Overlapping pair projectors on a graph of six sites and eight bonds

Each site has d states, and Pᵢⱼ projects two sites on the pair state (i,j) = Σₖ|kk⟩/√d. Enclose the lowest eigenvalue E₀ of
  (a) H = −P₁₂ − P₁₃ − P₂₄ − P₂₅ − P₃₅ − P₃₆ − P₄₆ − P₅₆, with d = 3
  (b) H = −4P₁₂ − P₁₃ − 4P₂₄ − 3P₂₅ − 4P₃₅ − 3P₃₆ − 3P₄₆ − P₅₆, with d = 5
  (c) H = −3P₁₂ − 3P₁₃ − 3P₂₄ − 3P₂₅ − 2P₃₅ − 2P₃₆ − 3P₄₆ − 2P₅₆, with d = 3

Bounds, including intermediate ones, are rounded outwards (lower ones down, upper ones up). Percentages come from the rounded numbers as printed.

(a) Giving each term its own lowest eigenvalue, E₀ ≥ −8. Two projectors that share a site obey PP′P = P/d², so their ranges overlap by 1/d. Divide each bond's coupling into weights w for its two ends. Around one site, Σ wP is then at most the top eigenvalue of the Gram matrix with diagonal w and other entries √(ww′)/d. That matrix is diagonal plus rank one, so a number λ, no less than any w, is at least that eigenvalue if Σ w/(dλ − (d − 1)w) ≤ 1. Split −H into the left sides of
  P₁₂ + P₂₄ + P₂₅ ≤ 5/3, as 1/3 + 1/3 + 1/3 = 1
  P₁₃ + P₃₅ + (1/2)P₃₆ ≤ 1.46, as 1/2.38 + 1/2.38 + 0.5/3.38 ≤ 0.9883
  (1/2)P₃₆ + P₄₆ + P₅₆ ≤ 1.46, as 0.5/3.38 + 1/2.38 + 1/2.38 ≤ 0.9883
So E₀ ≥ −344/75 ≥ −4.5867.

For an upper bound, take a + b + c with a = (1,2)(3,5)(4,6), b = (1,3)(2,5)(4,6), c = (1,3)(2,4)(5,6). Two such products, drawn together, form loops, and overlap by d^(loops − pairs). Pᵢⱼ multiplies that by 1 if i and j are an odd number of steps apart on a loop, by 1/d if an even number, and by 1/d² if on different loops. So
  ⟨a|H|a⟩ = −(3 + 5/9) = −32/9
  ⟨a|b⟩ = 1/3, ⟨a|H|b⟩ = −(1/3)(5 + 3/9) = −16/9
  ⟨a|c⟩ = 1/9, ⟨a|H|c⟩ = −(1/9)(7 + 1/3) = −22/27
  ⟨b|H|b⟩ = −(3 + 5/9) = −32/9
  ⟨b|c⟩ = 1/3, ⟨b|H|c⟩ = −(1/3)(5 + 3/9) = −16/9
  ⟨c|H|c⟩ = −(3 + 5/9) = −32/9
and ⟨H⟩ = [−32/9 + 2·(−16/9) + 2·(−22/27) − 32/9 + 2·(−16/9) − 32/9]/[1 + 2·(1/3) + 2·(1/9) + 1 + 2·(1/3) + 1] = −524/123 ≤ −4.2601.

Hence −4.5867 ≤ E₀ ≤ −4.2601, a gap of 9.7% of the trial energy's depth below the spectrum's mean (at −8/9). Numerically (uncertified) E₀ ≈ −4.4115, so the lower bound has 54% of the slack.

(b) Term by term, E₀ ≥ −23. Split −H into the left sides of
  4P₁₂ + 3P₂₄ + (5/2)P₂₅ ≤ 4.67, as 4/7.35 + 3/11.35 + 2.5/13.35 ≤ 0.9959
  P₁₃ + 3P₃₅ + 2P₃₆ ≤ 3.29, as 1/12.45 + 3/4.45 + 2/8.45 ≤ 0.9912
  P₂₄ + (3/2)P₄₆ ≤ 1.6, as 1/4 + 1.5/2 = 1
  (1/2)P₂₅ + P₃₅ + (1/2)P₅₆ ≤ 1.09, as 0.5/3.45 + 1/1.45 + 0.5/3.45 ≤ 0.9796
  P₃₆ + (3/2)P₄₆ + (1/2)P₅₆ ≤ 1.65, as 1/4.25 + 1.5/2.25 + 0.5/6.25 ≤ 0.9820
So E₀ ≥ −123/10 = −12.3.

For an upper bound, take 5a + b + c with a = (1,2)(3,5)(4,6), b = (1,6)(2,4)(3,5), c = (1,3)(2,5)(4,6). So
  ⟨a|H|a⟩ = −(11 + 12/25) = −287/25
  ⟨a|b⟩ = 1/5, ⟨a|H|b⟩ = −(1/5)(15 + 8/25) = −383/125
  ⟨a|c⟩ = 1/5, ⟨a|H|c⟩ = −(1/5)(15 + 8/25) = −383/125
  ⟨b|H|b⟩ = −(8 + 15/25) = −43/5
  ⟨b|c⟩ = 1/25, ⟨b|H|c⟩ = −(1/25)(20 + 3/5) = −103/125
  ⟨c|H|c⟩ = −(7 + 16/25) = −191/25
and ⟨H⟩ = [25·(−287/25) + 10·(−383/125) + 10·(−383/125) − 43/5 + 2·(−103/125) − 191/25]/[25 + 10·(1/5) + 10·(1/5) + 1 + 2·(1/25) + 1] ≤ −11.7814.

Hence −12.3 ≤ E₀ ≤ −11.7814, a gap of 4.8% of the trial energy's depth below the spectrum's mean (at −23/25).

(c) Term by term, E₀ ≥ −21. Split −H into the left sides of
  (1/2)P₁₂ + (1/2)P₁₃ ≤ 2/3, as 0.5/1 + 0.5/1 = 1
  (5/2)P₁₂ + (5/2)P₂₄ + 3P₂₅ ≤ 4.47, as 2.5/8.41 + 2.5/8.41 + 3/7.41 ≤ 0.9994
  (5/2)P₁₃ + 2P₃₅ + P₃₆ ≤ 3.26, as 2.5/4.78 + 2/5.78 + 1/7.78 ≤ 0.9976
  (1/2)P₂₄ + (1/2)P₄₆ ≤ 2/3, as 0.5/1 + 0.5/1 = 1
  P₃₆ + (5/2)P₄₆ + 2P₅₆ ≤ 3.26, as 1/7.78 + 2.5/4.78 + 2/5.78 ≤ 0.9976
So E₀ ≥ −3697/300 ≥ −12.3234.

For an upper bound, take 2a + b + c with a = (1,3)(2,5)(4,6), b = (1,2)(3,5)(4,6), c = (1,3)(2,4)(5,6). So
  ⟨a|H|a⟩ = −(9 + 12/9) = −31/3
  ⟨a|b⟩ = 1/3, ⟨a|H|b⟩ = −(1/3)(14 + 7/9) = −133/27
  ⟨a|c⟩ = 1/3, ⟨a|H|c⟩ = −(1/3)(14 + 7/9) = −133/27
  ⟨b|H|b⟩ = −(8 + 13/9) = −85/9
  ⟨b|c⟩ = 1/9, ⟨b|H|c⟩ = −(1/9)(19 + 2/3) = −59/27
  ⟨c|H|c⟩ = −(8 + 13/9) = −85/9
and ⟨H⟩ = [4·(−31/3) + 4·(−133/27) + 4·(−133/27) − 85/9 + 2·(−59/27) − 85/9]/[4 + 4·(1/3) + 4·(1/3) + 1 + 2·(1/9) + 1] = −117/10 = −11.7.

Hence −12.3234 ≤ E₀ ≤ −11.7, a gap of 6.7% of the trial energy's depth below the spectrum's mean (at −7/3). Numerically E₀ ≈ −11.9788, so the lower bound has 55% of the slack.